Ising model on the stretched triangular lattice, with J₁, J₂, J₃, W and h

The infinite stretched triangular lattice consists of the integer points (x, y) with x + y even, with metric R² = x² + 5y². Each site has a spin σ = ±1, and H = Σ J σᵢσⱼ + Σ W σᵢσⱼσₖ − Σ h σᵢ, counting each pair once, with couplings labelled by symmetry class. W acts on every image of the triangle (0,0), (2,0), (1,1) (2 per site).

class | R² | example | pairs per site
1 | 4 | (0,0) to (2,0) | 1
2 | 6 | (0,0) to (1,1) | 2
3 | 14 | (0,0) to (3,1) | 2

Bound the ground-state energy per site, E₀, for (J₁, J₂, J₃, W, h) = (3, −1, −1, 1, 1), (3, 1, 1, 1, 12) and (6, 1, 4, 1, 2).

With spatial averages M = ⟨σ⟩, C = ⟨σᵢσⱼ⟩ and T = ⟨σᵢσⱼσₖ⟩, the energy per site is E = J₁C₁ + 2J₂C₂ + 2J₃C₃ + 2WT − hM. An inequality that holds in every state of a small cluster can be averaged over all the cluster's symmetry images. That makes it a linear constraint on these moments in any configuration, periodic or not. Below, a, b, c, … are the values on a cluster's sites, in order, and brackets give the classes of their pairs. Each step adds a constraint that the last optimum violates, and minimizes E again. The steps were picked from a wider search, with the final certificate known.

For (3, −1, −1, 1, 1), E = −M + 3C₁ − 2C₂ − 2C₃ + 2T. Term by term, E ≥ −10 at the moments (M, C₁, C₂, C₃, T) = (1, −1, 1, 1, −1).
On the pair a (0,0), b (2,0) [in class 1], L₁ = ⟨(1−a)(1−b)⟩ = 1 − 2M + C₁ ≥ 0. It was −2 at the last optimum; now linear programming gives E ≥ −9 at (0, −1, 1, 1, −1).
On the triangle a (−2,0), b (0,0), c (1,1) [ab in class 1; bc in 2; ac in 3], ⟨(a+b−c)²⟩ = 3 + 2C₁ − 2C₂ − 2C₃ ≥ 1, as the sum is odd, so L₂ = 1 + C₁ − C₂ − C₃ ≥ 0. It was −2; now E ≥ −5 at (0, −1, 1, −1, −1).
On (0,0), (2,0), (1,1) [ab in 1; ac, bc in 2; abc in T], L₃ = ⟨(1−a)(1−b)(1+c)⟩ = 1 − M + C₁ − 2C₂ + T ≥ 0. It was −3, but (0, −1, −1/2, 1/2, −1) still reaches −5.
On (0,0), (2,0), (1,1) [ab in 1; ac, bc in 2], (a+b+c)² ≥ 1 gives L₄ = 1 + C₁ + 2C₂ ≥ 0. It was −1; now E ≥ −14/3 at (1/3, −1/3, −1/3, 1, −1).
The certificate is E + 14/3 = (4/3)L₂ + L₃ + (2/3)L₄ + (2/3)(1 − C₃) + (1 + T), in which no term is negative. From above, a search of periodic cells suggests σ = −1 only where x ≡ 0 mod 3 (3-site cell). Per cell 2 of 3, 4 of 6 and 0 of 6 pairs are antiparallel, which matches the optimum, so E₀ = −14/3.
Relative to the ordering energy (a uniformly random configuration’s energy minus this one’s), 14/3, the gap went 114%, 93%, 7.1%, 7.1%, 0, and dropping one constraint reopens it to 29% (L₂), 7.1% (L₃) or 7.1% (L₄). For general couplings the multipliers are (2J₁ − 2J₂ − 4h)/3 on L₂, h on L₃, (J₁ + 2J₂ + h)/3 on L₄, (2J₂ + 4h − 2J₁ − 6J₃)/3 on (1 − C₃) and 2W − h on (1 + T). Varying h alone, the proof holds for 1/2 ≤ h ≤ 2.

For (3, 1, 1, 1, 12), E = −12M + 3C₁ + 2C₂ + 2C₃ + 2T. With L₁ to L₄, E ≥ −15 at (1, 1, −1, −1, −1).
On (0,0), (3,1) [in class 3], L₅ = ⟨(1−a)(1−b)⟩ = 1 − 2M + C₃ ≥ 0. It was −2; now E ≥ −11 at (1, 1, −1, 1, −1).
On (0,0), (1,1) [in class 2], L₆ = ⟨(1−a)(1−b)⟩ = 1 − 2M + C₂ ≥ 0. It was −2; now E ≥ −25/3 at (1/3, −1/3, −1/3, −1/3, −1).
On the parallelogram a (0,0), b (2,0), c (−1,1), d (1,1) [ab, cd in 1; ac, ad, bd in 2; bc in 3], ⟨(a+b+c+d−1)²⟩ = 5 − 8M + 4C₁ + 6C₂ + 2C₃ ≥ 1, so L₇ = 2 − 4M + 2C₁ + 3C₂ + C₃ ≥ 0. It was −4/3; now E ≥ −51/7 at (3/7, 1/7, −1/7, −1/7, −1).
On (0,0), (2,0), (1,1) [ab in class 1; abc in T], ⟨(1−a)(1+b)(1−c) + (1+a)(1−b)(1−c)⟩ = 2 − 2M − 2C₁ + 2T, so L₈ = 1 − M − C₁ + T ≥ 0. It was −4/7; now E ≥ −7 at (1/2, 0, 0, 0, −1/2).
The certificate is E + 7 = 2L₁ + (1/2)L₃ + L₅ + L₇ + (3/2)L₈. Take σ = −1 only at (0,0), with periods (4,0), (2,2) (4-site cell). Per cell 2 of 4, 4 of 8 and 4 of 8 pairs are antiparallel, which matches the optimum, so E₀ = −7.
Relative to the ordering energy, 7, the gap went 114%, 57%, 19%, 4.1%, 0, and dropping one constraint reopens it to 6.3% (L₃), 19% (L₅), 19% (L₇) or 4.1% (L₈). Dropping just L₁ costs nothing. The simpler choice of σ = −1 only where x ≡ 0 mod 3 (3-site cell) has moments (1/3, −1/3, −1/3, 1, −1), so the certificate's nonzero term is L₅ = 4/3, and it lies 4/3 above the lower bound.

For (6, 1, 4, 1, 2), E = −2M + 6C₁ + 2C₂ + 8C₃ + 2T. With L₁ to L₈, E ≥ −14 at (−1/4, −1, 0, −1, −1/4).
On the sites of L₂, (a+b+c)² ≥ 1 gives L₉ = 1 + C₁ + C₂ + C₃ ≥ 0. It was −1; now E ≥ −10 at (0, 0, 0, −1, −1).
On the parallelogram a (0,0), b (2,0), c (−1,1), d (1,1), add these lines, whose means follow the arrows:
  bc → C₃
  abd + acd → 2T
Over 2⁴ states the least sum is −1, so L₁₀ = 1 + C₃ + 2T ≥ 0. It was −2; now E ≥ −28/3 at (0, −1/3, 1/3, −1, 0).
The certificate is E + 28/3 = (4/3)L₃ + (1/3)L₅ + (14/3)L₉ + (1/3)L₁₀ + (8/3)(1 + C₃). Take σ = −1 only where x ≡ 0, 1, 2 mod 6 (6-site cell). Per cell 4 of 6, 4 of 12 and 12 of 12 pairs are antiparallel, which matches the optimum, so E₀ = −28/3.
Relative to the ordering energy, 28/3, the gap went 50%, 7.1%, 0, and dropping one constraint reopens it to 29% (L₃), 2.2% (L₅), 45% (L₉) or 7.1% (L₁₀). As C₂ = 1/3 − (1/3)L₃ + (1/6)L₅ + (1/3)L₉ + (1/6)L₁₀ − (2/3)(1 + C₃), any configuration within ε of E₀ has 1/3 − (1/4)ε ≤ C₂ ≤ 1/3 + (1/2)ε.

The searches whose results were kept took 0.6 s.